Bottom of the lowest band, from local energies, in a hexagonal lattice with plane group p6

A particle in the infinite continuum has H = −∇² + V, where

V = 1.5 C₁ − 0.5 C₂
C₁ = cos(2x − y) + cos(x − 2y) + cos(x + y)
C₂ = cos(4x − y) + cos(3x − 4y) + cos(x + 3y)

The coordinates are the phases bᵢ·r of the cell's reciprocal basis, so ∇² = ∂x² + ∂x∂y + ∂y², with energies in units of ħ²b₁²/2m. Reciprocal vectors G = (h, j) have integer entries, and |G|² = h² + hj + j². Bound the least energy E₀, which is measured from V's mean.

Bounds are rounded outwards (lower ones down, upper ones up). Percentages come from the printed numbers.

Term by term V ≥ −(1.5×3 + 0.5×3) = −6, and subdividing the cell proves V ≥ v = −3.31. To improve on E₀ ≥ −3.31, write H = (∇ + ∇S)†·(∇ + ∇S) + ε, with S real and periodic. Here ε = V + ∇²S − |∇S|² is the local energy of exp(−S). The first term is nonnegative and annihilates exp(−S), so min ε ≤ E₀ ≤ max ε (Barta).

Build S from C₁ and C₂. Each symmetrized wave C below has −∇²C = tC, so its coefficient in ∇Cᵢ·∇Cⱼ is that in CᵢCⱼ times (tᵢ + tⱼ − t)/2.

wave | t | size at most
C₁ | 3 | 3
C₂ | 13 | 3
C₃ = cos 2x + cos 2y + cos(2x − 2y) | 4 | 3
C₄ = cos(3x − 2y) + cos(2x + y) + cos(x − 3y) | 7 | 3
C₅ = cos 3x + cos 3y + cos(3x − 3y) | 9 | 3
C₆ = cos(4x − 2y) + cos(2x − 4y) + cos(2x + 2y) | 12 | 3
C₇ = cos(4x − 3y) + cos(3x + y) + cos(x − 4y) | 13 | 3
C₈ = cos(5x − 3y) + cos(3x + 2y) + cos(2x − 5y) | 19 | 3
C₉ = cos 5x + cos 5y + cos(5x − 5y) | 25 | 3
C₁₀ = cos(6x − 2y) + cos(4x − 6y) + cos(2x + 4y) | 28 | 3
C₁₁ = cos(7x − 5y) + cos(5x + 2y) + cos(2x − 7y) | 39 | 3
C₁₂ = cos(8x − 2y) + cos(6x − 8y) + cos(2x + 6y) | 52 | 3

C₁² = 3/2 + C₁ + C₅ + (1/2) C₆, so |∇C₁|² = 9/2 + (3/2) C₁ − (3/2) C₅ − (3/2) C₆
C₁C₂ = (1/2) C₃ + (1/2) C₄ + (1/2) C₇ + (1/2) C₈ + (1/2) C₉ + (1/2) C₁₀, so ∇C₁·∇C₂ = 3 C₃ + (9/4) C₄ + (3/4) C₇ − (3/4) C₈ − (9/4) C₉ − 3 C₁₀
C₂² = 3/2 + C₂ + C₁₁ + (1/2) C₁₂, so |∇C₂|² = 39/2 + (13/2) C₂ − (13/2) C₁₁ − (13/2) C₁₂

For S = s₁C₁ + s₂C₂, ε has mean −4.5 s₁² − 19.5 s₂², and its terms include C₁ times 1.5 − 3 s₁ − 1.5 s₁² and C₂ times −0.5 − 13 s₂ − 6.5 s₂².

The coefficients 0.5 and −1/26 would make ∇²S cancel V. Tuned for a term-by-term estimate, S = 0.34 C₁ − 0.039 C₂ gives
ε = −0.5498595 + 0.3066 C₁ − 0.0028865 C₂ + 0.07956 C₃ + 0.05967 C₄ + 0.1734 C₅ + 0.1734 C₆ + 0.01989 C₇ − 0.01989 C₈ − 0.05967 C₉ − 0.07956 C₁₀ + 0.0098865 C₁₁ + 0.0098865 C₁₂.
The waves add up to at most 2.9829 in size, so E₀ ≥ −3.533, which is no better than v.

Tuned for the true minimum, S = 0.27 C₁ − 0.038 C₂ gives
ε = −0.356208 + 0.58065 C₁ − 0.015386 C₂ + 0.06156 C₃ + 0.04617 C₄ + 0.10935 C₅ + 0.10935 C₆ + 0.01539 C₇ − 0.01539 C₈ − 0.04617 C₉ − 0.06156 C₁₀ + 0.009386 C₁₁ + 0.009386 C₁₂.
At (0, π/2), ε ≈ −1.033, and subdivision proves −1.084 ≤ ε ≤ 2.08 everywhere.

Since min ε is concave in S, it can be maximized numerically, and then proved by subdivision. The listed waves join S in order of their terms' sizes in the last ε above. The shortfall is measured from the upper end of −0.71864 ≤ E₀ ≤ −0.71863, which Ritz's method and a Schur complement give in 422 fully symmetric functions (the ground state is positive, so it has that symmetry).

waves in S | rounded coefficients of C₁, C₂ | E₀ ≥ | relative shortfall | time
C₁ and C₂ | 0.28, −0.039 | −1.081 | 50% | 31 ms
+ C₅, C₆ | 0.35, −0.039 | −0.965 | 34% | 40 ms
+ C₃, C₄, C₁₀ | 0.36, −0.031 | −0.901 | 25% | 72 ms
+ C₇, C₈, C₉, C₁₁, C₁₂ | 0.34, −0.035 | −0.801 | 11% | 0.2 s
+ 12 more from the previous row's ε | 0.38, −0.036 | −0.735 | 2.3% | 0.7 s
+ 24 more from the previous row's ε | 0.39, −0.036 | −0.7205 | 0.26% | 6.8 s

Add one wave to C₁ and C₂ and optimize again, for six of the ten others. C₄ with a rounded coefficient of 0.011 gives E₀ ≥ −1.049 (removing 8.8% of the shortfall), C₆ with 0.0036 gives −1.066 (4.1%) and C₁₀ with −0.00033 gives −1.067 (3.9%). C₃, C₅ and C₉ each remove little or nothing.

Second-order perturbation theory gives −1.5²×(3/2)/3 − 0.5²×(3/2)/13 ≈ −1.154, which is provably too low, by about 61% of |E₀|.